Magnetization steps of spins 5/2 on a pair of edge-sharing tetrahedra

All 6 sites have spin s = 5/2. H = Σ J Sᵢ·Sⱼ over 11 bonds:
J = 1 on 1–2, 1–3, 1–4, 1–5, 1–6, 2–3, 2–4, 2–5, 2–6, 3–4, 5–6
Bound the lowest energy E(S) of each total spin. With M the total Sᶻ, which M are provably the ground state's in H − hM?

Bounds on E(S) are rounded outwards (lower ones down, upper ones up). Gaps, steps and percentages come from the printed numbers.

The polarized state has E(15) = 11×6.25 = 68.75. A magnon Σ uᵢS⁻ᵢ lowers this by ε if εuᵢ = Σⱼ J sⱼ(uᵢ − uⱼ). Here Σⱼ J sⱼ is 12.5 on {1,2} and 7.5 on {3,4,5,6}, which leads to ε(ε − 5)(ε − 10)²(ε − 15)² = 0. The largest ε is 15 (2-fold). With each spin split into 2s spins 1/2, magnons are bosons whose hard cores and SᶻSᶻ repulsion (J > 0) only raise the energy, so E(15 − k) ≥ 68.75 − 15k, and ε is the saturation field. A mode with this ε has u = 1 on {1} and −1 on {2}, and 0 elsewhere.

For S = 5, split H − 2M into solvable pieces, whose minima add up to a lower bound. S(A) sums the spins on the sites A, and a ⊗ b → c gives the sizes of two spins and of their sum. M′ is a piece's own M:
  0.1 S₃·S₄ − 0.5M′ is least at 5/2 ⊗ 5/2 → 4: 0.1×1.25 − 0.5×4 = −1.875; likewise S₅·S₆
  0.1 S(1,3,4)² − 0.5M′ is least at spin 3/2: 0.1×3.75 − 0.5×(3/2) = −0.375; likewise S(1,5,6)², S(2,3,4)² and S(2,5,6)²
  0.25 S(1,2,3,4)² − 0.5M′ is least at spin 0: 0.25×0 − 0.5×0 = 0; likewise S(1,2,5,6)²
  0.3 S(1,2)·S(3,4,5,6) is least at 5 ⊗ 10 → 5: 0.3×(−55) = −16.5
Bonds in several pieces get their full J: 2×0.5 = 1 on 1–2; 0.5 + 0.3 + 0.2 = 1 on 1–3; 0.5 + 2×0.2 + 0.1 = 1 on 3–4 (and bonds equivalent by symmetry). The pieces' fields total 4×0.5 = 2 on every site. Subtract the squares' s(s+1) terms, 28. The sum is −2×1.875 − 4×0.375 − 16.5 − 28 = −49.75, so at M = S, E(S) ≥ −49.75 + 2S.

A moment bound minimizes ⟨H⟩ requiring only ⟨O†O⟩ ≥ 0 for spin polynomials O of a given degree (at degree 3, scalars and vectors on connected sites), and that S² acts as S(S+1) in the moments used. From degree 2 it also uses two facts about a sector's lowest state: ⟨[H, Sᵢ·Sⱼ×Sₖ]⟩ = 0, and ⟨[O, [H, O]]⟩ ≥ 0 for O = Σ c Sᵢ·Sⱼ. At S = 5 the sizes are 4 (<0.1 s), 24 (<0.1 s) and 86 (0.3 s) moments. Certified bounds on E(S), with the pieces retuned for each S:
S | multiplets | magnons ≥ | pieces ≥ | degree 1 ≥ | degree 2 ≥ | degree 3 ≥ | trial ≤
14 | 5 | 53.75 | 52.08 | 43.74 | 53.74 | 53.74 | 53.75
13 | 15 | 38.75 | 36.37 | 29.74 | 39.74 | 39.74 | 39.76
12 | 35 | 23.75 | 22.21 | 16.74 | 26.74 | 26.74 | 26.76
11 | 70 | 8.75 | 9.09 | 4.74 | 14.74 | 14.74 | 14.76
10 | 126 | −6.25 | −2.47 | −6.26 | 3.74 | 3.74 | 3.76
9 | 204 | −21.25 | −12.95 | −16.26 | −6.26 | −6.26 | −6.24
8 | 300 | −36.25 | −21.85 | −25.26 | −15.26 | −15.26 | −15.24
7 | 405 | −51.25 | −29.55 | −33.26 | −23.26 | −23.26 | −23.24
6 | 505 | −66.25 | −35.35 | −40.26 | −30.26 | −30.26 | −30.24
5 | 581 | −81.25 | −39.75 | −43.71 | −36.26 | −36.26 | −36.24
4 | 609 | −96.25 | −41.25 | −43.23 | −36.55 | −36.51 | −36.24
3 | 575 | −111.25 | −41.25 | −42.25 | −36.32 | −36.26 | −36.24
2 | 475 | −126.25 | −41.25 | −40.75 | −35.58 | −35.51 | −35.24
1 | 315 | −141.25 | −41.25 | −38.69 | −34.32 | −34.26 | −34.24
0 | 111 | −156.25 | −41.25 | −35.01 | −32.54 | −32.51 | −32.24

Relative to the spectrum's width, about 68.75 + 36.24 = 104.99, the worst gaps to the trial energies are 118% for magnons (at S = 0), 8.6% for pieces (at S = 0), 9.5% for degree 1 (at S = 6), 0.32% for degree 2 (at S = 2) and 0.26% for degree 3 (at S = 0).

M = S is lowest wherever its trial energy − hS is below the lower bound − hS′ of every other spin S′. That proves these steps below saturation:
  M = 5 between h = −36.24 + 36.51 = 0.27 and −30.26 + 36.24 = 5.98
  M = 6 between h = −30.24 + 36.26 = 6.02 and −23.26 + 30.24 = 6.98
  M = 7 between h = −23.24 + 30.26 = 7.02 and −15.26 + 23.24 = 7.98
  M = 8 between h = −15.24 + 23.26 = 8.02 and −6.26 + 15.24 = 8.98
  M = 9 between h = −6.24 + 15.26 = 9.02 and 3.74 + 6.24 = 9.98
  M = 10 between h = 3.76 + 6.26 = 10.02 and 14.74 − 3.76 = 10.98
  M = 11 between h = 14.76 − 3.74 = 11.02 and 26.74 − 14.76 = 11.98
  M = 12 between h = 26.76 − 14.74 = 12.02 and 39.74 − 26.76 = 12.98
  M = 13 between h = 39.76 − 26.74 = 13.02 and 53.75 − 39.76 = 13.99
  M = 14 between h = 53.75 − 39.74 = 14.01 and 68.75 − 53.75 = 15
The widest of these, at 1/3 of the full M, spans 38% of the saturation field. With the upper and lower bounds swapped, the same test shows that S = 0, 1 and 2 are never lowest at any h ≥ 0. The table leaves M = 3 and 4 undecided.